The bottom of a frustrated band on an infinite decorated chain of four sites per cell

The operator cᵢ† puts a particle on site i. H is the sum of h over all shifts of the site numbers by multiples of 4. Enclose the lowest one-particle energy E₀ for
  (a) h = (−c₁†c₃ − c₂†c₃ − 2c₂†c₄ − c₂†c₆ − 2c₃†c₆ − c₄†c₆ − c₄†c₇ + c₄†c₈ + h.c.) + 2c₁†c₁
  (b) h = (−c₁†c₃ + 2c₂†c₃ + 2c₂†c₄ + c₂†c₆ + 2c₃†c₆ − c₄†c₆ + c₄†c₇ + 2c₄†c₈ + h.c.) + 2c₂†c₂ + 2c₃†c₃
  (c) h = (−c₁†c₃ + 2c₂†c₃ − 2c₂†c₄ − 2c₂†c₆ − 2c₃†c₆ − 2c₄†c₆ − 2c₄†c₇ − c₄†c₈ + h.c.) + c₁†c₁ − c₂†c₂ − c₃†c₃ + c₄†c₄
  (d) h = (c₁†c₃ + c₂†c₃ + c₂†c₄ − 2c₂†c₆ + c₃†c₆ − c₄†c₆ − c₄†c₇ − 2c₄†c₈ + h.c.) − c₁†c₁ − c₃†c₃ − c₄†c₄

Bounds are rounded outwards (lower ones down, upper ones up). Percentages come from the rounded numbers as printed.

(a) For amplitudes that gain a phase z = exp(ik) per cell, H becomes
  [2, 0, −1, 0]
  [0, −z − z⁻¹, −1 − 2z⁻¹, −2 − z⁻¹]
  [−1, −1 − 2z, 0, −z⁻¹]
  [0, −2 − z, −z, z + z⁻¹]
Making every hopping negative can only lower E₀, as replacing ψ by |ψ| shows. The least ratio Hψ/ψ of any positive ψ is then a lower bound (Barta). With all hoppings negative and z = 1, (1, 6, 4, 5) goes to (−2, −39, −24, −32), so E₀ ≥ −13/2 = −6.5.

With the true signs, and x = cos k in [−1, 1], the leading minors of H + 5.5 are
  7.5
  −15x + 41.25 ≥ 26.25, least at x = 1
  −110.5x + 183.875 ≥ 73.375, least at x = 1
  −341x² − 446x + 813.8125 ≥ 26.8125, least at x = 1
The last is never negative and the others are positive, so by Sylvester's criterion E₀ ≥ −5.5. But det(H + 5.4) = −333.44x² − 434.08x + 745.9136 is −21.6064 at x = 1, so a level lies below −5.4.

Hence −5.5 ≤ E₀ ≤ −5.4, a gap of 1.7% of the upper bound's depth below the spectrum's mean (at 1/2). Numerically (uncertified) E₀ ≈ −5.4456, so the lower bound has 54% of the slack.

(b) Now H(z) is
  [0, 0, −1, 0]
  [0, 2 + z + z⁻¹, 2 + 2z⁻¹, 2 − z⁻¹]
  [−1, 2 + 2z, 2, z⁻¹]
  [0, 2 − z, z, 2z + 2z⁻¹]
With all hoppings negative and z = 1, (1, 3, 2, 4) goes to (−2, −20, −13, −27), so E₀ ≥ −27/4 = −6.75.

With the true signs, the leading minors of H + 5.8 are
  5.8
  11.6x + 45.24 ≥ 33.64, least at x = −1
  42.08x + 298.672 ≥ 256.592, least at x = −1
  261.12x² + 1627.312x + 1396.2576 ≥ 30.0656, least at x = −1
So E₀ ≥ −5.8. But det(H + 5.7) = 251.92x² + 1550.598x + 1295.7821 is −2.8959 at x = −1, so a level lies below −5.7.

Hence −5.8 ≤ E₀ ≤ −5.7, a gap of 1.5% of the upper bound's depth below the spectrum's mean (at 1). Numerically E₀ ≈ −5.7091, so the lower bound has 91% of the slack.

(c) Now H(z) is
  [1, 0, −1, 0]
  [0, −1 − 2z − 2z⁻¹, 2 − 2z⁻¹, −2 − 2z⁻¹]
  [−1, 2 − 2z, −1, −2z⁻¹]
  [0, −2 − 2z, −2z, 1 − z − z⁻¹]
With all hoppings negative and z = 1, (1, 5, 3, 3) goes to (−2, −49, −30, −29), so E₀ ≥ −10.

With the true signs, the leading minors of H + 7.7 are
  8.7
  −34.8x + 58.29 ≥ 23.49, least at x = 1
  −159.56x + 314.243 ≥ 154.683, least at x = 1
  40.72x² − 2335.778x + 2320.8341 ≥ 25.7761, least at x = 1
So E₀ ≥ −7.7. But det(H + 7.6) = 33.28x² − 2233.376x + 2175.3376 is −24.7584 at x = 1, so a level lies below −7.6.

Hence −7.7 ≤ E₀ ≤ −7.6, a gap of 1.3% of the upper bound's depth below the spectrum's mean (at 0). Numerically E₀ ≈ −7.6500, so the lower bound has 50% of the slack.

(d) Now H(z) is
  [−1, 0, 1, 0]
  [0, −2z − 2z⁻¹, 1 + z⁻¹, 1 − z⁻¹]
  [1, 1 + z, −1, −z⁻¹]
  [0, 1 − z, −z, −1 − 2z − 2z⁻¹]
With all hoppings negative and z = 1, (1, 7, 4, 8) goes to (−5, −52, −27, −58), so E₀ ≥ −52/7 ≥ −7.43.

With the true signs, the leading minors of H + 5.6 are
  4.6
  −18.4x + 25.76 ≥ 7.36, least at x = 1
  −89.84x + 103.696 ≥ 13.856, least at x = 1
  340.96x² − 769.328x + 429.3216 ≥ 0.9536, least at x = 1
So E₀ ≥ −5.6. But det(H + 5.5) = 326x² − 718x + 390.6875 is −1.3125 at x = 1, so a level lies below −5.5.

Hence −5.6 ≤ E₀ ≤ −5.5, a gap of 2.1% of the upper bound's depth below the spectrum's mean (at −3/4). Numerically E₀ ≈ −5.5616, so the upper bound has 62% of the slack.